# Selected configuration interaction with a rigorous bound on everything left out: 5 electrons in 4 orbitals of the phenoxy radical with its C7–H12 bond stretched to 1.25 Å

The phenoxy radical (C₆H₅O, SMILES [O]c1ccccc1, with its heavy atoms numbered from the left), with its C7–H12 bond stretched from 1.08 to 1.25 Å. We keep 5 electrons in 4 localized ROHF/6-31G orbitals of the doublet, and freeze the other 44. Filled in the mean field: 1 = sp(O), 2 = σ(C7–H12). Half filled: 3 = p(O). Empty: 4 = σ*(C7–H12). The exchange integrals (pq|pq) listed below are rounded up, to keep the repulsion positive.

H = Σ h_pq E_pq + ½ Σ (pq|rs) (E_pq E_rs − δ_qr E_ps), where E_pq = a†_p↑ a_q↑ + a†_p↓ a_q↓. It is defined by these rounded integrals, in units of 10 millihartree, with h_pq = h_qp and (pq|rs) = (qp|rs) = (rs|pq). Any others are zero.
h11 = −264, h22 = −188, h33 = −189, h44 = −117, h12 = −1, h14 = −1, h24 = −5
(11|11) = 88, (11|22) = 19, (11|33) = 56, (11|44) = 19, (22|22) = 64, (22|33) = 23, (22|44) = 61, (33|33) = 48, (33|44) = 22, (44|44) = 63
(12|12) = 1, (13|13) = 8, (14|14) = 1, (24|24) = 17
(11|12) = 1, (11|14) = 1, (11|24) = 1, (22|24) = 1, (33|14) = 1, (33|24) = 3, (44|24) = −1

Proved bounds are rounded outwards, and the gaps between them come from the printed numbers. Means, estimates and other approximate numbers below are rounded one at a time, so a list of them can miss its exact total in the last digit, and one that shows as zero may just be small.

Let E be the lowest energy of 5 electrons with total spin 1/2. Diagonalizing H among a few configurations gives an upper bound, and second-order perturbation theory estimates what the others add. The aim is to turn that estimate into a lower bound, without using any matrix element between two of the others. Write n1 = E_11, T12 = E_12 + E_21 and so on.

## A cheap bound that depends only on the occupations

Let δn = n − (2, 2, 1, 0), and let X_pq be δn_p for p = q and T_pq for p < q. Let W = ½ Σ (pq|rs) X_pq X_rs, summed over p ≤ q and r ≤ s. Then H − W is a one-electron operator, which is h plus the mean field's Hartree potential, less its Hartree energy and the self-interaction ½ Σ (pr|rq) E_pq:
H − W = −739 − 43 δn1 − 40 δn2 − 11 δn3 + 24.5 δn4 + 0.5 T12 + 1.5 T14 + 2 T24
Completing the square on each T in W leaves a screened repulsion between the δn alone. Rounded, with its diagonal lowered until an exact Cholesky factorization shows that W − W′ is a sum of squares, it is
W′ = 42.5 δn1² + 31.5 δn2² + 22.5 δn3² + 31 δn4² + 19 δn1 δn2 + 55 δn1 δn3 + 19 δn1 δn4 + 23 δn2 δn3 + 61 δn2 δn4 + 22 δn3 δn4
Squaring a_p ± a_q and its adjoint shows that ±T_pq is at most n_p + n_q, at most 4 − n_p − n_q, and so at most 2. Bound each T in H − W by the first of these if the mean field puts fewer than two electrons in p and q, by the second if it puts more, and otherwise by 2. Then H ≥ M, where
M = −746 − 42.5 δn1 − 39.5 δn2 − 11 δn3 + 24.5 δn4 + W′

From here on, write the occupations in a row, and measure energies from that of the mean-field determinant 2210, which is −717. M is −29 there, so it is a poor bound by itself. But it is positive for most occupations, and only one of the 16 ways to occupy the orbitals with this spin has M ≤ 0:
2210: −29

## Completing the square on the coupling

Let P project on some chosen occupations, with all their spin couplings, and Q on the rest. Take an energy L below the M of all the rest, and let D = Q (M − L) Q and C = Q H P. Then
H − L = (D + C)† D⁻¹ (D + C) + Q (H − M) Q + [P (H − L) P − C† D⁻¹ C].
The first two terms are nonnegative, so E ≥ L whenever the small matrix in brackets is. That matrix is second-order perturbation theory, with M in its denominators in place of the true energies. In each round below, the matrix in brackets was checked to be positive in exact arithmetic, and the upper bound, which is the lowest eigenvalue of PHP rounded up, was checked too. We stop if the two bounds differ by less than 1 millihartree plus 12% of the upper bound's size. Start with P as the occupations just listed.

## Round 1

P has one state. The upper bound is 0.00, and the highest L that works is −2.76. The lowest eigenvector x of the matrix in brackets has its main weights of about 1.00 on 2210.
For the main occupations outside P, the table shows the length v of the part of Hx that has them, the mean energy H̄ of that part, and how much it lowers the energy of x in perturbation theory and in the bound. The table has up to ten of them, those for which its last column is largest.

| occupations | v | H̄ | M | v²/(H̄ − L) | v²/(M − L) |
| --- | --- | --- | --- | --- | --- |
| 2111 | 1.41 | 84.0 | 36.5 | 0.02 | 0.05 |
| 2012 | 17.00 | 139.0 | 105 | 2.04 | 2.68 |
| 1211 | 1.41 | 117.0 | 92.5 | 0.02 | 0.02 |
| 0212 | 1.00 | 345.0 | 323 | 0.00 | 0.00 |

Summed over everything outside P, with unrounded values, the energy of x is lowered by about 2.08 in perturbation theory and by 2.76 in the bound.
In the table, the difference is largest for 2012, so move that into P.

## Round 2

P has two states. The upper bound is −2.04, and the highest L that works is −2.14. The lowest eigenvector x of the matrix in brackets has its main weights of about 0.99 on 2210.

Summed over everything outside P, with unrounded values, the energy of x is lowered by about 0.05 in perturbation theory and by 0.09 in the bound.
The two bounds are now close, so stop here.

## Result

So −719.14 ≤ E ≤ −719.04 is proved for this Hamiltonian. The window is 0.10 wide (about 1.0 millihartree), against the 2.04 by which the upper bound lies below the mean-field determinant. Diagonalizing in floating point gives E ≈ −719.10, which isn't part of the proof.

# The same method for 5 electrons in 4 orbitals of the phenoxy radical with its C7–H12 bond stretched to 2.40 Å

The phenoxy radical (C₆H₅O, SMILES [O]c1ccccc1, with its heavy atoms numbered from the left), with its C7–H12 bond stretched from 1.08 to 2.40 Å. We keep 5 electrons in 4 localized ROHF/6-31G orbitals of the doublet, and freeze the other 44. Filled in the mean field: 1 = sp(O), 2 = σ(C7–H12). Half filled: 3 = p(O). Empty: 4 = σ*(C7–H12). The exchange integrals (pq|pq) listed below are rounded up, to keep the repulsion positive.

H = Σ h_pq E_pq + ½ Σ (pq|rs) (E_pq E_rs − δ_qr E_ps), where E_pq = a†_p↑ a_q↑ + a†_p↓ a_q↓. It is defined by these rounded integrals, in units of 10 millihartree, with h_pq = h_qp and (pq|rs) = (qp|rs) = (rs|pq). Any others are zero.
h11 = −265, h22 = −134, h33 = −191, h44 = −119, h12 = −1, h14 = −1, h24 = −8
(11|11) = 88, (11|22) = 18, (11|33) = 58, (11|44) = 18, (22|22) = 43, (22|33) = 19, (22|44) = 44, (33|33) = 51, (33|44) = 20, (44|44) = 48
(13|13) = 9, (14|14) = 1, (24|24) = 18
(11|14) = 1, (11|24) = 2, (33|14) = 1, (33|24) = 4, (44|24) = 1

Let E be the lowest energy of 5 electrons with total spin 1/2.

## A cheap bound that depends only on the occupations

Let δn = n − (2, 2, 1, 0), and let X_pq be δn_p for p = q and T_pq for p < q. Let W = ½ Σ (pq|rs) X_pq X_rs, summed over p ≤ q and r ≤ s. Then H − W is a one-electron operator, which is h plus the mean field's Hartree potential, less its Hartree energy and the self-interaction ½ Σ (pr|rq) E_pq:
H − W = −664.5 − 44 δn1 − 23.5 δn2 − 16 δn3 − 8.5 δn4 − T12 + 1.5 T14 − 0.5 T24
Completing the square on each T in W leaves a screened repulsion between the δn alone. Rounded, with its diagonal lowered until an exact Cholesky factorization shows that W − W′ is a sum of squares, it is
W′ = 43 δn1² + 21 δn2² + 24 δn3² + 23.5 δn4² + 18 δn1 δn2 + 57 δn1 δn3 + 18 δn1 δn4 + 19 δn2 δn3 + 44 δn2 δn4 + 20 δn3 δn4
Squaring a_p ± a_q and its adjoint shows that ±T_pq is at most n_p + n_q, at most 4 − n_p − n_q, and so at most 2. Bound each T in H − W by the first of these if the mean field puts fewer than two electrons in p and q, by the second if it puts more, and otherwise by 2. Then H ≥ M, where
M = −668.5 − 43 δn1 − 22.5 δn2 − 16 δn3 − 8.5 δn4 + W′

From here on, write the occupations in a row, and measure energies from that of the mean-field determinant 2210, which is −641. M is −27.5 there, so it is a poor bound by itself. But it is positive for most occupations, and only two of the 16 ways to occupy the orbitals with this spin have M ≤ 0:
2210: −27.5, 2111: −13

## Completing the square on the coupling

In each round below, the matrix in brackets was checked to be positive in exact arithmetic, and the upper bound, which is the lowest eigenvalue of PHP rounded up, was checked too. Start with P as the occupations just listed.

## Round 1

P has three states. The upper bound is −1.99, and the highest L that works is −16.83. The lowest eigenvector x of the matrix in brackets has its main weights of about 1.00 on 2210.

| occupations | v | H̄ | M | v²/(H̄ − L) | v²/(M − L) |
| --- | --- | --- | --- | --- | --- |
| 2012 | 18.03 | 35.0 | 2.5 | 6.27 | 16.82 |
| 1211 | 1.44 | 77.5 | 55.5 | 0.02 | 0.03 |
| 1112 | 0.03 | 96.5 | 73 | 0.00 | 0.00 |
| 0212 | 1.00 | 253.0 | 235.5 | 0.00 | 0.00 |

Summed over everything outside P, with unrounded values, the energy of x is lowered by about 6.30 in perturbation theory and by 16.85 in the bound.
In the table, the difference is largest for 2012, so move that into P.

## Round 2

P has four states. The upper bound is −7.61, and the highest L that works is −7.65. The lowest eigenvector x of the matrix in brackets has its main weights of about 0.85 on 2210 and 0.15 on 2012.

Summed over everything outside P, with unrounded values, the energy of x is lowered by about 0.03 in perturbation theory and by 0.03 in the bound.
The two bounds are now close, so stop here.

## Result

So −648.65 ≤ E ≤ −648.61 is proved for this Hamiltonian. The window is 0.04 wide (about 0.40 millihartree), against the 7.61 by which the upper bound lies below the mean-field determinant. Diagonalizing in floating point gives E ≈ −648.64, which isn't part of the proof.

# The same method for 4 electrons in 4 orbitals of [H₃C···H···CN]⁺ with H1 2.37 Å from C2 and 1.07 Å from C6

The reacting complex [H₃C···H···CN]⁺, with H1 2.37 Å from C2 and 1.07 Å from C6, in a straight line. We keep 4 electrons in 4 localized RHF/cc-pVDZ orbitals, and freeze the other 18. Filled in the mean field: 1 = sp(N), 2 = σ(H1–C6). Empty: 3 = σ*(H1–C6), 4 = p(C2). The exchange integrals (pq|pq) listed below are rounded up, to keep the repulsion positive.

H = Σ h_pq E_pq + ½ Σ (pq|rs) (E_pq E_rs − δ_qr E_ps), where E_pq = a†_p↑ a_q↑ + a†_p↓ a_q↓. It is defined by these rounded integrals, in units of 10 millihartree, with h_pq = h_qp and (pq|rs) = (qp|rs) = (rs|pq). Any others are zero.
h11 = −203, h22 = −217, h33 = −121, h44 = −93, h12 = 3, h13 = 2, h14 = 2, h23 = 10, h24 = 6, h34 = −9
(11|11) = 77, (11|22) = 24, (11|33) = 25, (11|44) = 11, (22|22) = 70, (22|33) = 67, (22|44) = 22, (33|33) = 69, (33|44) = 23, (44|44) = 63
(12|12) = 1, (13|13) = 1, (14|14) = 1, (23|23) = 16, (24|24) = 1, (34|34) = 1
(11|12) = −1, (11|13) = −4, (11|14) = −2, (11|23) = −4, (11|24) = −1, (11|34) = 1, (22|12) = 1, (22|13) = 1, (22|23) = −2, (22|24) = −4, (33|12) = 1, (33|13) = 1, (33|24) = −4, (44|13) = 1, (44|14) = 1, (44|23) = 4, (44|24) = 3, (44|34) = −2
(12|23) = 1, (13|23) = 1, (23|34) = −1

Let E be the lowest energy of 4 electrons with total spin 0.

## A cheap bound that depends only on the occupations

Let δn = n − (2, 2, 0, 0), and let X_pq be δn_p for p = q and T_pq for p < q. Let W = ½ Σ (pq|rs) X_pq X_rs, summed over p ≤ q and r ≤ s. Then H − W is a one-electron operator, which is h plus the mean field's Hartree potential, less its Hartree energy and the self-interaction ½ Σ (pr|rq) E_pq:
H − W = −618 − 41 δn1 − 73 δn2 + 19.5 δn3 − 60 δn4 + 2.5 T12 − 3 T13 − 1.5 T14 − T23 − 3 T24 − 6 T34
Completing the square on each T in W leaves a screened repulsion between the δn alone. Rounded, with its diagonal lowered until an exact Cholesky factorization shows that W − W′ is a sum of squares, it is
W′ = 26.5 δn1² + 25 δn2² + 25 δn3² + 23.5 δn4² + 26 δn1 δn2 + 26 δn1 δn3 + 22 δn1 δn4 + 48 δn2 δn3 + 33 δn2 δn4 + 34 δn3 δn4
Squaring a_p ± a_q and its adjoint shows that ±T_pq is at most n_p + n_q, at most 4 − n_p − n_q, and so at most 2. Bound each T in H − W by the first of these if the mean field puts fewer than two electrons in p and q, by the second if it puts more, and otherwise by 2. Then H ≥ M, where
M = −635 − 38.5 δn1 − 70.5 δn2 + 13.5 δn3 − 66 δn4 + W′

From here on, write the occupations in a row, and measure energies from that of the mean-field determinant 2200, which is −599. M is −36 there, so it is a poor bound by itself. But it is positive for most occupations, and only three of the 19 ways to occupy the orbitals with this spin have M ≤ 0:
2200: −36, 2101: −16, 1201: −35.5

## Completing the square on the coupling

In each round below, the matrix in brackets was checked to be positive in exact arithmetic, and the upper bound, which is the lowest eigenvalue of PHP rounded up, was checked too. Start with P as the occupations just listed.

## Round 1

P has three states. The upper bound is 0.00, and the highest L that works is −1.95. The lowest eigenvector x of the matrix in brackets has its main weights of about 1.00 on 2200.

| occupations | v | H̄ | M | v²/(H̄ − L) | v²/(M − L) |
| --- | --- | --- | --- | --- | --- |
| 2020 | 15.99 | 195.0 | 140 | 1.30 | 1.80 |
| 2002 | 1.03 | 189.0 | 35 | 0.01 | 0.03 |
| 1210 | 1.52 | 102.0 | 41.5 | 0.02 | 0.05 |
| 1120 | 1.40 | 198.0 | 129.5 | 0.01 | 0.01 |
| 1111 | 0.15 | 152.0 | 51.5 | 0.00 | 0.00 |
| 1102 | 0.06 | 145.0 | 2.5 | 0.00 | 0.00 |
| 1021 | 0.21 | 236.0 | 142.5 | 0.00 | 0.00 |
| 0220 | 1.00 | 298.0 | 170 | 0.00 | 0.01 |
| 0211 | 0.05 | 206.0 | 81 | 0.00 | 0.00 |
| 0202 | 1.06 | 198.0 | 21 | 0.01 | 0.05 |

Summed over everything outside P, with unrounded values, the energy of x is lowered by about 1.35 in perturbation theory and by 1.96 in the bound.
In the table, the difference is largest for 2020, so move that into P.

## Round 2

P has four states. The upper bound is −1.30, and the highest L that works is −1.46. The lowest eigenvector x of the matrix in brackets has its main weights of about 0.99 on 2200.

Summed over everything outside P, with unrounded values, the energy of x is lowered by about 0.05 in perturbation theory and by 0.16 in the bound.
The two bounds are now close, so stop here.

## Result

So −600.46 ≤ E ≤ −600.30 is proved for this Hamiltonian. The window is 0.16 wide (about 1.6 millihartree), against the 1.3 by which the upper bound lies below the mean-field determinant. Diagonalizing in floating point gives E ≈ −600.36, which isn't part of the proof.

# The same method for 6 electrons in 5 orbitals of thioformamide with its H4–N–C–S dihedral at 120°

Thioformamide (CH₃NS, SMILES NC=S), turned about its N–C bond so that the dihedral H4–N–C–S is 120° (from 0°). Bond lengths in Å: N–C 1.34; C–S 1.63. We keep 6 electrons in 5 localized RHF/def2-SVP orbitals, and freeze the other 26. Filled in the mean field: 1 = σ(N–C), 2 = π(C–S), 3 = p(S). Empty: 4 = π*(C–S), 5 = σ*(N–C). The exchange integrals (pq|pq) listed below are rounded up, to keep the repulsion positive.

H = Σ h_pq E_pq + ½ Σ (pq|rs) (E_pq E_rs − δ_qr E_ps), where E_pq = a†_p↑ a_q↑ + a†_p↓ a_q↓. It is defined by these rounded integrals, in millihartree, with h_pq = h_qp and (pq|rs) = (qp|rs) = (rs|pq). Any others are zero.
h11 = −2912, h22 = −2151, h33 = −2018, h44 = −2004, h55 = −1669, h12 = 7, h13 = 43, h14 = 3, h15 = 95, h23 = 4, h24 = −93, h25 = −3, h34 = 3, h35 = −37, h45 = 3
(11|11) = 813, (11|22) = 317, (11|33) = 242, (11|44) = 433, (11|55) = 715, (22|22) = 408, (22|33) = 371, (22|44) = 390, (22|55) = 331, (33|33) = 467, (33|44) = 323, (33|55) = 255, (44|44) = 456, (44|55) = 451, (55|55) = 693
(12|12) = 9, (13|13) = 3, (14|14) = 20, (15|15) = 164, (23|23) = 19, (24|24) = 109, (25|25) = 10, (34|34) = 10, (35|35) = 9, (45|45) = 30
(11|12) = 1, (11|13) = 18, (11|15) = 48, (11|24) = 117, (11|25) = 3, (11|34) = −2, (11|35) = 41, (11|45) = −1, (22|12) = −1, (22|13) = −7, (22|14) = −1, (22|15) = −49, (22|23) = −1, (22|24) = −10, (22|35) = −3, (33|12) = −1, (33|13) = −6, (33|14) = −1, (33|15) = −26, (33|23) = −1, (33|24) = −65, (33|25) = −1, (33|34) = 1, (33|35) = −24, (33|45) = −1, (44|12) = −1, (44|13) = −3, (44|15) = −67, (44|23) = −1, (44|24) = 69, (44|25) = 1, (44|34) = −1, (44|35) = 11, (55|13) = 12, (55|15) = 22, (55|24) = 120, (55|25) = 2, (55|34) = −2, (55|35) = 38, (55|45) = −1
(12|14) = 11, (12|15) = 1, (12|23) = −2, (12|25) = −8, (12|34) = −1, (12|45) = −14, (13|15) = 14, (13|35) = 1, (14|23) = −1, (14|25) = −12, (14|34) = −1, (14|45) = −19, (15|24) = −32, (15|25) = 1, (15|35) = 6, (23|34) = −12, (23|45) = 4, (24|25) = 1, (24|34) = −1, (24|35) = 21, (25|34) = 2, (25|45) = 15

Let E be the lowest energy of 6 electrons with total spin 0.

## A cheap bound that depends only on the occupations

Let δn = n − (2, 2, 2, 0, 0), and let X_pq be δn_p for p = q and T_pq for p < q. Let W = ½ Σ (pq|rs) X_pq X_rs, summed over p ≤ q and r ≤ s. Then H − W is a one-electron operator, which is h plus the mean field's Hartree potential, less its Hartree energy and the self-interaction ½ Σ (pr|rq) E_pq:
H − W = −9138 − 672.5 δn1 − 236.5 δn2 − 112 δn3 − 24.5 δn4 + 480 δn5 + 4.5 T12 + 45.5 T13 − T14 + 19 T15 + 1.5 T23 − 45.5 T24 − 0.5 T25 + T34 − 23 T35 − T45
Completing the square on each T in W leaves a screened repulsion between the δn alone. Rounded, with its diagonal lowered until an exact Cholesky factorization shows that W − W′ is a sum of squares, it is
W′ = 263 δn1² + 190.5 δn2² + 196.5 δn3² + 196 δn4² + 238 δn5² + 358 δn1 δn2 + 376 δn1 δn3 + 368 δn1 δn4 + 472 δn1 δn5 + 353 δn2 δn3 + 379 δn2 δn4 + 360 δn2 δn5 + 355 δn3 δn4 + 374 δn3 δn5 + 380 δn4 δn5
Squaring a_p ± a_q and its adjoint shows that ±T_pq is at most n_p + n_q, at most 4 − n_p − n_q, and so at most 2. Bound each T in H − W by the first of these if the mean field puts fewer than two electrons in p and q, by the second if it puts more, and otherwise by 2. Then H ≥ M, where
M = −9318 − 622.5 δn1 − 230.5 δn2 − 65 δn3 − 25.5 δn4 + 479 δn5 + W′

From here on, write the occupations in a row, and measure energies from that of the mean-field determinant 22200, which is −8816. M is −502 there, so it is a poor bound by itself. But it is positive for most occupations, and only six of the 45 ways to occupy the orbitals with this spin have M ≤ 0:
22200: −502, 22110: −425, 22020: −273, 21210: −289.5, 21120: −201.5, 20220: −62

## Completing the square on the coupling

In each round below, the matrix in brackets was checked to be positive in exact arithmetic, and the upper bound, which is the lowest eigenvalue of PHP rounded up, was checked too. Start with P as the occupations just listed.

## Round 1

P has six states. The upper bound is −19.7, and the highest L that works is −40.7. The lowest eigenvector x of the matrix in brackets has its main weights of about 0.97 on 22200 and 0.03 on 20220.

| occupations | v | H̄ | M | v²/(H̄ − L) | v²/(M − L) |
| --- | --- | --- | --- | --- | --- |
| 22101 | 3.3 | 860 | 102.5 | 0.0 | 0.1 |
| 22002 | 8.5 | 2352 | 828 | 0.0 | 0.1 |
| 21111 | 34.4 | 1389 | 333 | 0.8 | 3.2 |
| 20121 | 4.9 | 1777 | 578.5 | 0.0 | 0.0 |
| 12102 | 8.4 | 2011 | 1239 | 0.0 | 0.1 |
| 11211 | 50.4 | 1615 | 851 | 1.5 | 2.8 |
| 02220 | 17.3 | 1861 | 1056 | 0.2 | 0.3 |
| 02202 | 161.4 | 2460 | 1817 | 10.4 | 14.0 |
| 01212 | 8.4 | 2831 | 2049.5 | 0.0 | 0.0 |
| 00222 | 27.7 | 3068 | 2297 | 0.2 | 0.3 |

Summed over everything outside P, with unrounded values, the energy of x is lowered by about 13.3 in perturbation theory and by 21.0 in the bound.
In the table, the difference is largest for 21111, 11211 and 02202, so move those into P.

## Round 2

P has eleven states. The upper bound is −32.3, and the highest L that works is −34.1. The lowest eigenvector x of the matrix in brackets has its main weights of about 0.96 on 22200 and 0.03 on 20220.

Summed over everything outside P, with unrounded values, the energy of x is lowered by about 1.0 in perturbation theory and by 2.0 in the bound.
The two bounds are now close, so stop here.

## Result

So −8850.1 ≤ E ≤ −8848.3 is proved for this Hamiltonian. The window is 1.8 millihartree wide, against the 32.3 by which the upper bound lies below the mean-field determinant. Diagonalizing in floating point gives E ≈ −8849.3, which isn't part of the proof.